A moment bootstrap for the Hubbard model with correlated hopping on the square lattice of columnar dimers at n = 1

Spin-½ electrons move on an infinite two-dimensional lattice with sites A and B in each cell. Each cell's bonds, with the far end's cell offset in brackets, are of three types:
  α (dimers): A–B, with t = 1, κ = 0.2
  β (between dimers): B–A(1,0), with t = 0.8, κ = 0.16
  γ (between dimers): A–A(0,1), B–B(0,1), with t = 0.8, κ = 0.16
Each site has four bonds.

  H = Σ_bonds [−t T_ij + κ(X_ij + X_ji)] + Σ_sites U d_i,

with T_ij = Σ_σ (c†_iσ c_jσ + h.c.), n_i = n_i↑ + n_i↓, d_i = n_i↑ n_i↓ and X_ij = Σ_σ (c†_iσ c_jσ + h.c.) n_i,−σ. Here U = 4. There is n = 1 electron per site, and e is the ground-state energy per site. Which families of operators raise the lower bound on e most?

Bounds on e are rounded outwards (lower ones down, upper ones up). Gaps and percentages come from the rounded bounds.

For any operators O_a, the matrix ⟨O_a† O_b⟩ is positive semidefinite. The expectation values (moments) of a ground state averaged over the symmetries of H obey this. So the least energy of all symmetric moments that do, and that have the given density, is a lower bound, which a sum of squares certifies. Sites are named by position, so B10 is site B of cell (1,0). The equation of motion
  [c↑(A11), H] = −0.8 [c↑(B01) + c↑(A10) + c↑(A12)] + 0.16 n↓(B01) c↑(B01) + 0.16 n↓(A10) c↑(A10) + 4 n↓(A11) c↑(A11) − c↑(B11) + 0.2 n↓(B11) c↑(B11) + 0.16 n↓(A12) c↑(A12) + 0.16 [c†↓(B01) + c†↓(A10) + c†↓(A12)] c↓(A11) c↑(A11) + 0.08 n(A11) [c↑(B01) + c↑(A10) + c↑(A12)] − 0.16(S(A11)·σ [c(B01) + c(A10) + c(A12)])↑ + 0.2 c†↓(B11) c↓(A11) c↑(A11) + 0.1 n(A11) c↑(B11) − 0.2(S(A11)·σ c(B11))↑
suggests which O to try, with S_i the spin at i and σ the Pauli matrices.

Positive density matrices on single bonds, kept throughout, give e ≥ −1.8980. At that optimum the amplitudes g = ⟨c†_i↑ c_j↑⟩ around a site have Σg² = 4 × 0.4693² ≈ 0.881, above Pauli's limit ⟨n↑⟩(1 − ⟨n↑⟩) = 0.500 × 0.500 ≈ 0.250. Operators are taken from windows: those of radius 0 to 2, counted in bonds, around the site A00 hold 1, 5 and 13 sites. Taking as O every c_i and c†_i in the largest window gives −1.1047. That optimum has Σg² = 4 × 0.22222² ≈ 0.198. The site is empty, spin up, spin down or doubly occupied with probabilities 0.026, 0.474, 0.474 and 0.026, for which Cauchy–Schwarz allows 0.474(√0.026 + √0.026)² ≈ 0.049, so no state has these moments. Adding b_iσ = (2n_i,−σ − 1)c_iσ gives −0.6421. With windows of radius 0, 1 and 2 this bound is −1.8980, −0.7279 and −0.6421.

Upper bounds come from trial states. Uncorrelated sites, filled at random so as to minimize just the on-site terms, have energy 0. A Hartree–Fock state in a doubled cell (local spins up to 0.41, hardly any net spin) gives e ≤ −0.4137. Separate strips holding 7/8 of the bonds, in matrix-product states of bond dimension 120, give e ≤ −0.4143. A gap is the distance from a lower bound to −0.4143, relative to the energy 0.4143 gained over the uncorrelated sites.

Each round now tries every remaining family and keeps the best. One-site operators fill the window of radius 2, and the others that of radius 1, which has 4 bonds. Here a pair i, j is a bond; a triple i, j, k is any three connected sites; l is two bonds from i; ñ_i = n_i − 1. Adjoints and all spin components are included. The 3-site ρ is the density matrix of the sites A00 B00 A01, A00 B00 A10, B00 B01 A10 and A00 A01 A02. A ground state also has ⟨[H, O]⟩ = 0, which is tried for number-conserving O of low degree whose equation needs no new moments. Each entry is the rise of the rounded lower bound, in percent of the distance 0.2278 from −0.6421 to the upper bound, and 0 stands for anything under 0.05.
family | new moments at first | round 1 | round 2 | round 3 | round 4 | round 5 | round 6
{n_i, n_i², S_i, c†_i c_j} | 138 | 0 | 0 | 0 | 0 | 0 | 0.2
{c_i c_i, c_i c_j} | 43 | 0 | 0 | 0 | 0 | 0.1 | 0
ñ_i c_j | 88 | 6.3 | 1.0 | 0.8 | 0.8 | 0.5 | kept
S_i c_j | 88 | 23.3 | kept | kept | kept | kept | kept
c†_i c_j c_j | 85 | 0.7 | 0.2 | 0.1 | 0.2 | 0.3 | 0.4
S_i S_j | 8 | 0 | 0 | 0 | 0 | 0 | 0
S_i b_j | 88 | 8.2 | 2.9 | 3.1 | kept | kept | kept
ñ_i b_j | 88 | 1.9 | 0.2 | 0 | 0.1 | 0.2 | 0.4
ñ_i ñ_j c_k | 420 | 0 | 0 | 0 | 0 | 0 | 0.1
c_i c_j c_k | 88 | 0 | 0 | 0 | 0 | 0 | 0
ñ_i c_l | 132 | 0.2 | 0.9 | 0.6 | 0.7 | 0.3 | 0.4
S_i c_l | 138 | 7.7 | 7.2 | kept | kept | kept | kept
3-site ρ | 267 | 0.1 | 1.3 | 0.4 | 3.3 | kept | kept
⟨[H, O]⟩ = 0 | 0 | no equations | no equations | no equations | no equations | 0 | 0.1
Once S_i b_j is in, the gain from 3-site ρ grows from 0.4% to 3.3%. Once S_i c_j is in, the gain from 3-site ρ grows from 0.1% to 1.3%. Most of what ñ_i c_j offered in round 1 is also supplied by S_i c_j.

In the ladder each row adds to those above it. The last columns are some uncertified means at one optimum. Sums and limits use their unrounded values.
added | moments | largest matrix | seconds for this solve alone | lower bound | gap | d_i | T_ij on α | T_ij on β | T_ij on γ | S_i·S_j on γ | Σg² | its Cauchy–Schwarz limit
bonds only | 26 | 4 | <0.1 | −1.8980 | 358% | 0.164 | 1.877 | 1.877 | 1.877 | −0.504 | 0.881 | 0.220
c_i | 43 | 13 | <0.1 | −1.1047 | 167% | 0.026 | 0.889 | 0.889 | 0.889 | −0.711 | 0.198 | 0.049
b_i | 81 | 26 | <0.1 | −0.6421 | 55% | 0.087 | 0.799 | 0.687 | 0.627 | −0.426 | 0.119 | 0.144
S_i c_j | 169 | 34 | 0.1 | −0.5891 | 42% | 0.093 | 0.821 | 0.717 | 0.623 | −0.257 | 0.123 | 0.151
S_i c_l | 316 | 46 | 0.2 | −0.5726 | 38% | 0.096 | 0.814 | 0.724 | 0.614 | −0.200 | 0.121 | 0.155
S_i b_j | 425 | 54 | 0.3 | −0.5656 | 37% | 0.097 | 0.802 | 0.715 | 0.620 | −0.196 | 0.120 | 0.156
3-site ρ | 589 | 54 | 0.5 | −0.5580 | 35% | 0.099 | 0.817 | 0.712 | 0.619 | −0.175 | 0.121 | 0.159
ñ_i c_j | 652 | 62 | 0.5 | −0.5569 | 34% | 0.099 | 0.816 | 0.711 | 0.618 | −0.174 | 0.121 | 0.159
ñ_i b_j | 720 | 70 | 0.7 | −0.5560 | 34% | 0.099 | 0.817 | 0.709 | 0.618 | −0.175 | 0.121 | 0.159
all the others at once | 1374 | 108 | 3 | −0.5525 | 33% | 0.103 | 0.818 | 0.724 | 0.627 | −0.171 | 0.124 | 0.163
A spin with four neighbours has Σ_j S_i·S_j ≥ −1.5. In the row 'b_i', a site holds a spin with probability 0.826, which allows −1.239, yet the sum is −1.779. The later rows respect this to 0.01.

From the bound −0.5560 after round 6, leaving out c_i costs 0.1397; b_i costs 0.0950; S_i c_j costs 0.0222; S_i c_l costs 0.0175; S_i b_j costs 0.0132; 3-site ρ costs 0.0056; ñ_i c_j costs 0.0015; ñ_i b_j costs 0.0009.

The gap 0.1382 of the best bound splits among the terms of H by the difference of their uncertified means:
term | coefficient per site | mean in the bound | in the best trial state | part of the gap
d_i | 4 | 0.1025 | 0.0735 | −0.116
T_ij on α bonds | −0.5 | 0.8181 | 0.7530 | 0.033
X_ij on α bonds | 0.2 | 0.4071 | 0.3769 | −0.006
T_ij on β bonds | −0.4 | 0.7235 | 0.5049 | 0.087
X_ij on β bonds | 0.16 | 0.3585 | 0.2518 | −0.017
T_ij on γ bonds | −0.8 | 0.6270 | 0.3831 | 0.195
X_ij on γ bonds | 0.32 | 0.3083 | 0.1909 | −0.038

Result: −0.5525 ≤ e ≤ −0.4143, a gap of 33%.